Lower bounds from spin-reflection positivity for a C₁₂H₁₀ hydrocarbon with one square and one hexagon in the Pariser–Parr–Pople model

The molecule is C₁₂H₁₀, with the SMILES C=CC1=Cc2cccc(C=C)c21. Its 12 carbons, numbered in that order, have one π orbital each, and the 13 bonds are 1–2–…–11, 3–12, 5–12 and 9–12. The Hamiltonian is H = −t Σ hᵢⱼ + U Σ nᵢ↑nᵢ↓ + Σ Vᵢⱼ(nᵢ − 1)(nⱼ − 1), where hᵢⱼ = Σσ (c†ᵢσ cⱼσ + h.c.) hops along a bond. Here t = 2.4 eV and U = 8 eV. The geometry is idealized as flat, with bonds of 1.4 Å, regular rings, radial bonds from the rings and 120° angles in the chains; 1–2–3–12 and 12–9–10–11 are trans. The last sum has each pair of atoms once. At r Å apart, Vᵢⱼ is the screened form U/(2√(1 + 0.6117r²)) rounded to 0.01 eV, which at the shortest distances gives 2.70 eV at 1.40 Å, 2.17 eV at 1.98 Å and 1.87 eV at 2.42 Å.

E(M) is the lowest energy of this finite lattice model with 12 π electrons and Sᶻ = M, that is, with total spin at least M. We certify these energies and the spin gap.

Bounds are rounded outwards (lower ones down, upper ones up), unless marked ≈. Differences and percentages come from the printed numbers, and errors marked < are rounded up.

Atoms 1, 3, 5, 7, 9 and 11 form one sublattice, against six in the other, and we start from half the difference, M = 0. Exchange particles and holes for the down spins, with a sign on one sublattice. A state becomes a 924×924 matrix W, indexed by the occupations a of six up electrons and b of six down holes. H acts as L(W) = TW + WT + D∘W, where T is the spinless hopping, ∘ multiplies entries, and D(a, b) = ½Σᵢⱼ Vᵢⱼ(aᵢ − bᵢ)(aⱼ − bⱼ) with Vᵢᵢ = 8 eV. Moving one electron from atom 1 to 2 costs D = 8 − 2.7 = 5.3 eV. The matrix V has no eigenvalue below 4.55 eV, so the cross term −a·Vb is minus a Gram matrix.

Replacing a Hermitian W by |W| can't raise that term and changes no other, so some lowest state has W₀ ⪰ 0 (Lieb). If W ≻ 0 and L(W) ⪰ eW, then E(0) tr(W₀W) = tr(W₀L(W)) ≥ e tr(W₀W). This matrix form of Barta's bound needs only 924×924 factorizations for 853,776 amplitudes. The Hückel levels are ±5.950, ±4.175, ±3.476, ±2.611, ±1.701 and ±0.498 eV. W = 1 has L(W) = 2T, so the lowest six give e ≈ 2×(−18.411) = −36.822 eV. The best determinant found gives −21.32138 eV and a converged Lanczos vector −23.54860 eV. Errors below are measured from the latter, as shares of the correlation energy between the two, 2.22722 eV.

The matrix exp(−βT) is a projected spin-density-wave state, and multiplying its entries by exp(−gD), a Jastrow factor, keeps it positive (β and g are in 1/eV). With tr W² = 1 and δ = 10⁻⁷ added to the diagonal, the largest e and the Rayleigh quotient bracket E(0) (a dash is below −100):

β | g = 0 | g = 0.02 | g = 0.05 | g = 0.07 | g = 0.1
0.2 | [−26.4, −19.3] | [−26.8, −18.6] | [−27.7, −17.3] | [−28.2, −16.3] | [−29.1, −14.8]
0.4 | [–, −21.8] | [−63, −22.2] | [−24.9, −22.1] | [−25.2, −21.7] | [−26.1, −20.7]
0.5 | [–, −21.7] | [−91, −22.4] | [−29.5, −22.77] | [−24.7, −22.63] | [−25.5, −21.9]
1 | [–, −20.9] | [–, −21.9] | [−58, −22.99] | [−44, −23.28] | [−38, −23.17]
2 | [–, −20.5] | [–, −21.6] | [−100, −22.72] | [−77, −23.08] | [−59, −23.10]
5 | [–, −20.3] | [–, −21.4] | [–, −22.5] | [–, −22.92] | [–, −22.97]

The best lower bound here, at β = 0.5 and g = 0.07, errs by 52%, and the best upper bound, at β = 1 and g = 0.07, by 12%. The latter state's own lower bound is worse than that of W = 1. Lanczos vectors grown from W = 1 needn't be positive, so δ is tuned for their lower bounds.

steps | least eigenvalue of W | δ | E(0) ≥ | error | E(0) ≤ | error
4 | −0.03 | 0.1 | −29.90 | 285% | −18.827 | 212%
8 | −0.009 | 0.1 | −25.94 | 107% | −22.884 | 30%
12 | −0.008 | 0.1 | −28.89 | 240% | −23.480 | 3.1%
16 | −7×10⁻⁴ | 0.01 | −27.43 | 174% | −23.5439 | 0.21%
24 | −5×10⁻⁵ | 3×10⁻⁴ | −24.20 | 29% | −23.54855 | 0.0022%
32 | −4×10⁻⁶ | 3×10⁻⁵ | −23.592 | 1.9% | −23.54860 | <0.0005%

After 88 Lanczos steps, W's eigenvalues begin 0.813, 0.359, 0.209, 0.181 and 0.155. With δ = 10⁻⁹ it proves −23.54861 ≤ E(0) ≤ −23.54860 eV, in 7.7 s. Other sectors go the same way.

M | size of W | free electrons | E(M) ≥ | E(M) ≤ | E(M) − E(M − 1)
0 | 924 | −36.822 | −23.5487 | −23.5486 | –
1 | 792 | −35.826 | −22.8444 | −22.8443 | [0.7042, 0.7044]
2 | 495 | −32.424 | −20.6425 | −20.6424 | [2.2018, 2.2020]
3 | 220 | −27.202 | −17.2498 | −17.2497 | [3.3926, 3.3928]
4 | 66 | −20.250 | −12.8702 | −12.8701 | [4.3795, 4.3797]
5 | 12 | −11.900 | −7.6052 | −7.6051 | [5.2649, 5.2651]
6 | 1 | 0.000 | 0.0000 | 0.0000 | [7.6051, 7.6052]

So the ground state is a singlet, and the lowest state of higher spin is 0.7042 to 0.7044 eV above it, against 0.996 eV for free electrons.